Is there a gap in a qubit chain with the move 101 ↔ 110?

Each site of an infinite chain has the states |0⟩, |1⟩, and H = Σhᵢ, where hᵢ acts on 3 consecutive sites as P₁ + P₂, with orthogonal projectors on
P₁: |101⟩ − |110⟩
P₂: the span of |011⟩, |111⟩
Bound Δ, the infimum of the positive spectrum over all finite defects and domain walls between zero-energy states.

All bounds are rounded outwards (lower ones down, upper ones up). The percentage width comes from the printed bounds, as does the percentage after “at least”, which is rounded down.

The moves conserve the count N(1). Up to period 3, the repeating patterns on which no term acts are 0 and 001.

Upper bounds. H maps a finite defect in such patterns only to other shapes and positions of it, and any positive level among these is at least Δ. A search of hundreds of defects for low levels gave these examples:
- …000 1010011 000…, …000 1100011 000…, …000 10100101 000… and …000 11000101 000… form a closed class, which stays in place. On it 2H = [[4,−1,−1,0], [−1,6,0,−1], [−1,0,2,−1], [0,−1,−1,4]]. Here the lowest level is 2 − √2 ≤ 0.5858.
- …000 11 000… and …000 101 000… form a closed class, which stays in place. On it 2H = [[3,−1], [−1,1]]. Here the lowest level is (2 − √2)/2 ≤ 0.292894.

On 4 sites, h₁+h₂ splits the strings on which it acts into connected classes:
0011: 1
0101 0110: [[1,−1], [−1,3]]/2, characteristic polynomial 2x² − 4x + 1, eigenvalues (2 − √2)/2, (2 + √2)/2
0111 (and 1 more with this spectrum): 2
1010 1100: [[1,−1], [−1,1]]/2, eigenvalues 0, 1
1011 1101 1110: [[3,−1,0], [−1,2,−1], [0,−1,3]]/2, eigenvalues 1/2, 3/2, 2

On 5 sites, h₁+h₂+h₃ has these classes:
00011 (and 1 more with this spectrum): 1
00101 00110 (and 1 more with this spectrum): [[1,−1], [−1,3]]/2, characteristic polynomial 2x² − 4x + 1, eigenvalues (2 − √2)/2, (2 + √2)/2
00111: 2
01011 01101 01110: [[3,−1,0], [−1,4,−1], [0,−1,5]]/2, characteristic polynomial (x − 2)(4x² − 16x + 13), eigenvalues (4 − √3)/2, 2, (4 + √3)/2
01111 (and 1 more with this spectrum): 3
10100 11000: [[1,−1], [−1,1]]/2, eigenvalues 0, 1
10101 10110 11001 11010 11100: [[2,−1,−1,0,0], [−1,4,0,−1,0], [−1,0,1,0,0], [0,−1,0,2,−1], [0,0,0,−1,3]]/2, characteristic polynomial 16x⁵ − 96x⁴ + 204x³ − 184x² + 65x − 6, eigenvalues 0.139, 0.556, 1.16, 1.73, …
10111 11011 11101 11110: [[5,−1,0,0], [−1,4,−1,0], [0,−1,4,−1], [0,0,−1,5]]/2, characteristic polynomial (x − 2)(x − 3)(2x² − 8x + 7), eigenvalues (4 − √2)/2, 2, (4 + √2)/2, 3

A short certificate, checked exactly, is M = 0.09{h₁,h₂} + 0.45{h₂,h₃} + 0.46{h₃,h₄} + {h₂,h₄} + {h₁,h₄} + ΣᵢΣ_P aᵢ(P) Pᵢ ≥ 0, where h = ΣP:
projector | a₁, a₂, a₃, a₄ | 1 − Σa
P₁ | 0.01, 0.05, 0.34, 0.35 | 0.25
P₂ | 0.09, 0.34, 0.31, 0.01 | 0.25
The anticommutators have total weight 1 at each distance up to 3, as in H², and farther terms commute and have products ≥ 0. So the translates of M add up to at most H² − 0.25H, and Δ ≥ 0.25.

Lower bounds. Let εₘ be the least nonzero level of m consecutive terms with open ends. Terms more than 2 apart commute, so their products are ≥ 0, and ‖h‖ ≤ 1. Squaring the block and adding its translates, as Knabe did, then gives Δ ≥ (mεₘ − 2²)/(m − 2), which no length below makes positive. More flexibly, a semidefinite program makes Σᵢⱼhᵢhⱼ/(m − |i − j|) − γΣhᵢ/m + Y⊗1 − 1⊗Y ≥ 0 on the block, where Y acts on the excited states of m − 1 terms, within each class of strings that they connect. Over all translates Y cancels and only distant products are missing, so H² ≥ γH and Δ ≥ γ.
m | largest matrix | εₘ ≥ | in the class of | unknowns in Y | γ | seconds
3 | 5 | 0.1392 | 10101 | 13 | fails (≈ −0.42) | 0.02
4 | 9 | 0.1392 | 101010 | 43 | 0.292893 | 0.06
5 | 14 | 0.1392 | 1010100 | – | not run | 0.01
6 | 28 | 0.1392 | 10101000 | – | not run | 0.03
7 | 48 | 0.1392 | 101010000 | – | not run | 0.04
8 | 90 | 0.1392 | 1010100000 | – | not run | 0.07
9 | 165 | 0.1392 | 10101000000 | – | not run | 0.1

What mattered at m = 4. Each version of that inequality is limited by a worst block state (uncertified), whose products at distance 0, 1, … add up to about the best γ, in units of its energy. With Y = 0 it has 31, 14, 55, ≈0% of its energy on successive terms, whereas Y forces equal shares.
version | % of its energy in the leading parts of h | products by distance | γ
Y = 0 | P₁: 86, P₂: 14 | 1.000, −0.367, −1.097, ≈0 | none
no products beyond distance 2 | P₁: 50, P₂: 50 | 1.000, −0.707, ≈0 | 0.292893
full | P₁: 50, P₂: 50 | 1.000, −0.707, ≈0, ≈0 | 0.292893

So 0.292893 ≤ Δ ≤ 0.292894, a width of under 0.001% of the upper bound. The level ε₉ ≤ 0.1393, with 20, 29, 51, ≈0, ≈0, ≈0, ≈0, ≈0, ≈0% of its energy on successive terms (averaged over its degenerate states), lies at least 52% below Δ: the ends put it inside the bulk gap.